Two-sided Dirac bounds for a quark with scalar confinement

In the continuum in three dimensions (ħ = c = 1, unit mass), the radial Dirac equations are G′ + κG/r = (1 + S + E − V)F and F′ − κF/r = (1 + S − E + V)G, with V = −0.7/r and S = 0.4√r. The less singular solution is taken at r = 0. Bound the lowest level above −1 for κ = −1, κ = −2 and κ = 1. Errors are relative to E.

Bounds are rounded outwards (lower ones down, upper ones up). Errors come from the printed numbers.

Eliminating F shows that Q = ∫[(G′ + κG/r)²/(1 + S + E − V) + (1 + S − E + V)G²] dr vanishes on an eigenfunction. Its denominator is positive for E > −1, as V ≤ S. Completing the square with any guess y(r) for −F/G gives Q ≥ ∫(1 + y²)(L − E)G² dr, where L = V + ((1 + S)(1 − y²) + y′ − 2κy/r)/(1 + y²). So E ≥ inf L. Since Q falls as E rises, any G with Q < 0 at a trial energy puts a level below it (Talman's minimax). Averages are taken in G². From a simple start, and with coefficients from convex optimization, each step adds the term that does best and can be rounded and proved in interval arithmetic, with near ties going to the shorter formula. A few of the others, picked by rank, are compared with it, using unrounded and uncertified optima. The tables give L at a few radii, the lower bound's error, and the time to round and prove it. Errors are measured from the middle of a validated node count's interval.

Take κ = −1.
1. With y = 0.47, L = V + (0.7791(1 + S) + 0.94/r)/1.2209 ≥ 0.951, tightest at r ≈ 0.67.
2. Adding 1/(2 + r) removes 96% of the error. That gain would be 99.6% as large with e^(−0.5r) and 36% with r/(0.01 + r²). With y = 0.6 − 0.3792/(2 + r), y′ + 2y/r = 1.2/r − 0.3792(4 + r)/(r(2 + r)²) and L ≥ 0.9949, tightest at r ≈ 1.1.
3. Adding r e^(−0.5r) removes 80% of the error. That gain would be 83% as large with r/(4 + r²) and 7.0% with r/√(0.01 + r²). With y = 0.655 − 0.486/(2 + r) − 0.0306r e^(−0.5r), y′ + 2y/r = 1.31/r − 0.486(4 + r)/(r(2 + r)²) + 0.0153(r − 6)e^(−0.5r) and L ≥ 0.99654, tightest at r ≈ 1.3.
4. Adding r/√(0.04 + r²) removes 85% of the error. That gain would be 84% as large with 1/(0.1 + r) and 41% with r/(0.5 + r). With y = 0.6532 − 0.48797/(2 + r) − 0.03131r e^(−0.5r) + 0.002637r/√(0.04 + r²), y′ + 2y/r = 1.3064/r − 0.48797(4 + r)/(r(2 + r)²) + 0.015655(r − 6)e^(−0.5r) + 0.013185(3 + 50r²)/(1 + 25r²)^(3/2) and L ≥ 0.996894, tightest at r ≈ 0.080, 0.33, 1.0 and 3.0.
A node count gives 0.9969566 < E < 0.9969567.
step | L(0.1) | L(0.42) | L(0.89) | L(1.6) | L(3) | error | time
1 | 1.418 | 0.970 | 0.958 | 1.005 | 1.104 | 4.6% | 20 ms
2 | 0.9962 | 0.9973 | 0.9954 | 0.9966 | 1.0158 | 0.21% | 70 ms
3 | 1.00618 | 0.99665 | 0.99662 | 0.99657 | 0.99670 | 0.042% | 0.3 s
4 | 0.996981 | 0.996920 | 0.996906 | 0.996987 | 0.996897 | 0.0063% | 0.4 s
G = r e^(−1.5r) has ⟨V + S⟩ = √3 √π/8 − 21/20 ≈ −0.66625 and ⟨1.5²/(2.011 + S − V)⟩ ≈ 0.67644, whose sum is below 0.011, so E ≤ 1.011 (1.4%). G = r^0.78 e^(−1.28r) has ⟨V + S⟩ ≈ −0.767667 and ⟨(0.22/r + 1.28)²/(1.9985 + S − V)⟩ ≈ 0.766091, whose sum is below −0.0015, so E ≤ 0.9985 (0.15%). The Schrödinger equation gives about 1.2635, rest mass included, which these bounds exclude even without the node count.

Take κ = −2.
1. With y = 0.3, L = V + (0.91(1 + S) + 1.2/r)/1.09 ≥ 1.505, tightest at r ≈ 1.8.
2. Adding r/(5 + r) removes 99% of the error. That gain would be 97% as large with r e^(−0.1r). With y = 0.1937 + 0.3868r/(5 + r), y′ + 4y/r = 0.7748/r + 0.3868(25 + 4r)/(5 + r)² and L ≥ 1.54325, tightest at r ≈ 1.2 and 2.9.
3. Adding r e^(−5r) removes 42% of the error. That gain would be 90% as large with r/√(0.25 + r²). With y = 0.193 + 0.38845r/(5 + r) − 0.066r e^(−5r), y′ + 4y/r = 0.772/r + 0.38845(25 + 4r)/(5 + r)² + 0.33(r − 1)e^(−5r) and L ≥ 1.54343, tightest at r ≈ 1.3 and 3.0.
A node count gives 1.543680 < E < 1.543681.
step | L(0.6) | L(1.3) | L(2.1) | L(3.2) | L(5) | error | time
1 | 1.762 | 1.524 | 1.510 | 1.558 | 1.662 | 2.5% | 10 ms
2 | 1.54984 | 1.54326 | 1.54344 | 1.54329 | 1.54681 | 0.028% | 0.1 s
3 | 1.54500 | 1.54344 | 1.54365 | 1.54346 | 1.54667 | 0.016% | 0.2 s
G = r² e^(−1.1r) has ⟨V + S⟩ ≈ 0.203158 and ⟨1.1²/(2.5473 + S − V)⟩ ≈ 0.344082, whose sum is below 0.5473, so E ≤ 1.5473 (0.23%). G = r^2.34 e^(−1.27r) has ⟨V + S⟩ ≈ 0.205242 and ⟨(0.34/r − 1.27)²/(2.545 + S − V)⟩ ≈ 0.339655, whose sum is below 0.545, so E ≤ 1.545 (0.085%).

Take κ = 1.
1. With y = −0.5, L = V + (0.75(1 + S) + 1/r)/1.25 ≥ 0.93, tightest at r ≈ 0.88.
2. Adding 1/(0.5 + r) removes 99% of the error. That gain would be 92% as large with e^(−r). With y = 0.47 − 1.362/(0.5 + r), y′ − 2y/r = −0.94/r + 5.448(1 + 3r)/(r(1 + 2r)²) and L ≥ 1.4891, tightest at r ≈ 0.63 and 2.1.
3. Adding e^(−5r) removes 49% of the error. That gain would be 98% as large with r/(0.25 + r²). With y = 0.469 − 1.3678/(0.5 + r) − 0.16e^(−5r), y′ − 2y/r = −0.938/r + 5.4712(1 + 3r)/(r(1 + 2r)²) + 0.16(2/r + 5)e^(−5r) and L ≥ 1.4918, tightest at r ≈ 0.59 and 2.0.
A node count gives 1.49458 < E < 1.49459.
step | L(0.3) | L(0.88) | L(1.7) | L(2.7) | L(4) | error | time
1 | 1.06 | 0.94 | 0.97 | 1.03 | 1.10 | 38% | 10 ms
2 | 1.5221 | 1.4912 | 1.4905 | 1.4914 | 1.5110 | 0.37% | 0.1 s
3 | 1.4920 | 1.4927 | 1.4923 | 1.4949 | 1.5150 | 0.19% | 0.2 s
G = r² e^(−1.3r) has ⟨V + S⟩ ≈ 0.086027 and ⟨(3/r − 1.3)²/(2.5042 + S − V)⟩ ≈ 0.418065, whose sum is below 0.5042, so E ≤ 1.5042 (0.64%). G = r^1.56 e^(−1.05r) has ⟨V + S⟩ ≈ 0.072415 and ⟨(2.56/r − 1.05)²/(2.5 + S − V)⟩ ≈ 0.427543, whose sum is below 0.5, so E ≤ 1.5 (0.36%).

Without the node counts, the best bounds above put E(−2) − E(−1) between 0.5449 and 0.5482, and E(1) − E(−2) between −0.0532 and −0.0434, which fixes the sign of this spin–orbit splitting.